Barta's bound for the XXZ model on a 14-site fragment of the square lattice

For 14 spins 1/2, H = Σ (SᵢˣSⱼˣ + SᵢʸSⱼʸ + 0.5 SᵢᶻSⱼᶻ) over 18 bonds: 1–2, 1–4, 2–3, 2–5, 3–6, 4–5, 4–7, 5–6, 6–8, 7–9, 8–11, 9–10, 9–12, 10–11, 10–13, 11–14, 12–13, 13–14. Bound the lowest energy E with total Sᶻ = 0, and the step from E to the lowest energy with Sᶻ = 1.

Bounds are rounded outwards (lower ones down, upper ones up) unless marked “about”. Errors and the step's range come from the printed bounds.

Rotating the sublattice {2,4,6,9,11,13} by π about z (Marshall) makes every exchange element −1/2, so E ≥ min Hψ/ψ for any ψ > 0 on the 3432 configurations with 7 spins down. If a counts antiparallel bonds, ψ = 1 has Hψ/ψ = 2.25 − 0.75a. As a is at most 16 and averages 18×2×7×7/(14×13) = 126/13, −9.75 ≤ E ≤ −5.019.

Take ψ = tᵃ with t = 1.23. Exchanging an antiparallel bond's spins adds −½t^(the change in a) to the diagonal energy. The worst configuration at each a:
a | configurations | down spins of the worst | Hψ/ψ
16 | 16 | {1,3,5,7,9,11,13} | −1.75 − ½(4t⁻¹ + 2t⁻² + 6t⁻³ + 4t⁻⁴) ≥ −6.523
15 | 32 | {1,3,5,7,8,10,13} | −1.5 − ½(2t + 2 + 2t⁻¹ + 6t⁻³ + 3t⁻⁴) ≥ −6.811
14 | 52 | {1,2,6,7,10,11,12} | −1.25 − ½(2t + 2 + 4t⁻¹ + 2t⁻² + 4t⁻³) ≥ −6.842
13 | 180 | {1,3,6,7,10,11,12} | −1 − ½(t² + 2t + 1 + 6t⁻¹ + t⁻² + 2t⁻³) ≥ −6.794
12 | 340 | {1,3,4,6,10,11,12} | −0.75 − ½(4t + 4 + 4t⁻¹) ≥ −6.837
11 | 524 | {1,3,4,6,9,10,11} | −0.5 − ½(t⁴ + 4t + 2 + 4t⁻¹) ≥ −6.731
10 | 700 | {1,2,5,8,9,11,12} | −0.25 − ½(2t³ + 4t + 4) ≥ −6.571
9 | 644 | {2,3,5,7,9,10,11} | −½(t⁴ + 2t³ + 4t + 2) ≥ −6.466
8 | 484 | {1,2,3,7,9,10,11} | 0.25 − ½(2t⁴ + 2t³ + 4t) ≥ −6.360
7 | 276 | {4…10} | 0.5 − ½(t⁴ + 3t³ + t² + t + 1) ≥ −5.308
6 | 124 | {1,4,7…11} | 0.75 − ½(2t⁴ + 4t³) ≥ −5.261
5 | 40 | {1,2,4,5,7,9,10} | 1 − ½(t⁴ + 2t³ + 2t²) ≥ −3.519
4 | 16 | {1,2,4,5,7,9,12} | 1.25 − ½(2t⁴ + 2t³) ≥ −2.900
2 | 4 | {1…7} | 1.75 − ½(2t³) ≥ −0.111
So E ≥ −6.842. Raising t worsens the row a = 12, and lowering it a = 14. Numerically, those values of a hold 21% and 11% of the true state's weight.

For comparison, a star of d bonds with Sᶻ = m has its lowest level at −Δ/4 − ½√((d+1)²/4 + (Δ² − 1)m²) if |m| ≤ (d − 1)/2, where Δ = 0.5 is the zz coupling. Its polarized states, at Δd/4, lie higher. H is the sum of the stars of 3 bonds around {2,4,6,9,11,13}, with the minima −0.125 − 4/4, so E ≥ −6×1.125 = −6.75.

The eigenvector certifies −6.17210 ≤ E ≤ −6.17209. Barta's and Rayleigh's bounds, each optimized, with parameters counted after symmetry and errors relative to that upper end:
  tᵃ (1 parameter): −6.837 (11%) and −5.979 (3.1%)
  a factor per bond (5 parameters): −6.766 (9.6%) and −5.998 (2.8%)
  + pairs at distance 2 (12 parameters): −6.460 (4.7%) and −6.118 (0.88%)
  + all pairs (24 parameters, 0.1 s): −6.352 (2.9%) and −6.160 (0.20%)
Rayleigh's best t is about 1.328, and at its unrounded value Barta's bound is about −7.9.

With 6 spins down, such functions give [−6.252, −6.009]. So by them alone the step lies between −6.252 + 6.16 = −0.092 and −6.009 + 6.352 = 0.343, which doesn't even show its sign. That sector's eigenvector certifies [−6.04505, −6.04504], and the two eigenvectors narrow the difference to [0.12704, 0.12706].